Two-photon Rabi model: bounds on ⟨a†a⟩

A doublet (σz = ±1, σ₊ = σ₋† = |↑⟩⟨↓|) couples to an untruncated oscillator a. In units of a's quantum,
H = a†a + 0.25σz + 0.3(a² + a†²)(σ₊ + σ₋).
Enclose ⟨a†a⟩ in the lowest of the states that H connects to |1,↓⟩ (one quantum).

Bounds are rounded outwards (lower ones down, upper ones up), and pivots are rounded down. Widths come from the printed numbers.

a²σ₊ annihilates |1,↓⟩, and a†²σ₊ and a†²σ₋ alternately generate |1,↓⟩, |3,↑⟩, |5,↓⟩, |7,↑⟩, |9,↓⟩, …. In this chain d(n) = ⟨n|H|n⟩ and β(n) = ⟨n−1|H|n⟩², counting sites from 0.
|4j+1,↓⟩: d(2j) = (4j+1) − 0.25 = 4j + 0.75, β(2j) = 0.09(4j+1)(4j).
|4j+3,↑⟩: d(2j+1) = (4j+3) + 0.25 = 4j + 3.25, β(2j+1) = 0.09(4j+3)(4j+2).
Thus d = 0.75, 3.25, 4.75, 7.25, 8.75, 11.25, 12.75, 15.25, … and β = 0, 0.54, 1.8, 3.78, 6.48, 9.9, 14.04, 18.9, ….

The lowest state is a trial state for H + εa†a, whose lowest level therefore obeys E(ε) ≤ E(0) + ε⟨a†a⟩. So E(0) is needed from above, and E(±ε) from below. The state ψ = (200, −66, 24, −8, 3, −1) has Σψ² = 45006 and Σdψ² = 30000 + 14157 + 2736 + 464 + 78.75 + 11.25 = 47447, and the links subtract 2(13200√0.54 + 1584√1.8 + 192√3.78 + 24√6.48 + 3√9.9) ≥ 24537.9, so ⟨H⟩ ≤ (47447 − 24537.9)/45006 ≤ 0.5091. Its own value of a†a, (40000 + 13068 + 2880 + 448 + 81 + 11)/45006 ≈ 1.26, is no bound.

For ε = 0.05, d(2j) = 4.2j + 0.8 and d(2j+1) = 4.2j + 3.4. For any weight q > 0, a link can lower the energy by at most qψ(n)² + (β/q)ψ(n−1)², by a completed square. So H ≥ diag R, with R(n) = d(n) − q(n) − β(n+1)/q(n+1) and q(0) = 0. The weights q(2j) = 0.75(4j+1) and q(2j+1) = 0.75(4j+3) give, for n ≥ 1,
R(2j) = 4.2j + 0.8 − 0.75(4j+1) − 0.12(4j+2) = 0.72j − 0.19,
R(2j+1) = 4.2j + 3.4 − 0.75(4j+3) − 0.12(4j+4) = 0.72j + 0.67.
Beyond site 5, R(n) ≥ R(6) = 1.97 ≥ x = 0.5708, so there the pivots of H − x, eliminated inwards by p(n) = d(n) − x − β(n+1)/p(n+1), are at least q(n). From q(6) = 9.75, rounding down:
p(5): 11.2292 − 14.04/9.75 → 9.7892
p(4): 8.6292 − 9.9/9.7892 → 7.6178
p(3): 7.0292 − 6.48/7.6178 → 6.1785
p(2): 4.4292 − 3.78/6.1785 → 3.8174
p(1): 2.8292 − 1.8/3.8174 → 2.3576
p(0): 0.2292 − 0.54/2.3576 → 0.0001
All are positive, so E(0.05) ≥ 0.5708.

For ε = −0.05, d(2j) = 3.8j + 0.7 and d(2j+1) = 3.8j + 3.1. The same q gives R(2j) = 0.32j − 0.29 and R(2j+1) = 0.32j + 0.37. Beyond site 5, R(n) ≥ R(6) = 0.67 ≥ x = 0.4451, and from q(6) = 9.75:
p(5): 10.2549 − 14.04/9.75 → 8.8149
p(4): 7.8549 − 9.9/8.8149 → 6.7318
p(3): 6.4549 − 6.48/6.7318 → 5.4923
p(2): 4.0549 − 3.78/5.4923 → 3.3666
p(1): 2.6549 − 1.8/3.3666 → 2.1202
p(0): 0.2549 − 0.54/2.1202 → 0.0002
So E(−0.05) ≥ 0.4451.

Hence ⟨a†a⟩ ≥ (0.5708 − 0.5091)/0.05 = 1.234 and ⟨a†a⟩ ≤ (0.5091 − 0.4451)/0.05 = 1.28. With more digits in the energies, and ⟨a†a⟩ ≈ 1.26 as the scale:
last site kept | ε | lower | upper | width/⟨a†a⟩
2 | ±0.1 | 1.14 | 6.17 | 4.0
2 | ±0.01 | 0.43 | 2.07 | 1.3
2 | ±0.001 | −7.0 | 9.5 | 13
5 | ±0.1 | 1.22 | 4.89 | 2.9
5 | ±0.01 | 1.249 | 1.262 | 0.010
5 | ±0.001 | 1.229 | 1.282 | 0.042
11 | ±0.1 | 1.226 | 1.295 | 0.055
11 | ±0.01 | 1.2520 | 1.2587 | 0.0053
11 | ±0.001 | 1.25498 | 1.25565 | 5.3e-4

The curvature −E″(0) ≈ 0.66 adds about 0.66|ε| to the width at small ε, while errors in the energies are divided by |ε|. From the row with last site 11 and ε = ±0.001, 1.25498 ≤ ⟨a†a⟩ ≤ 1.25565.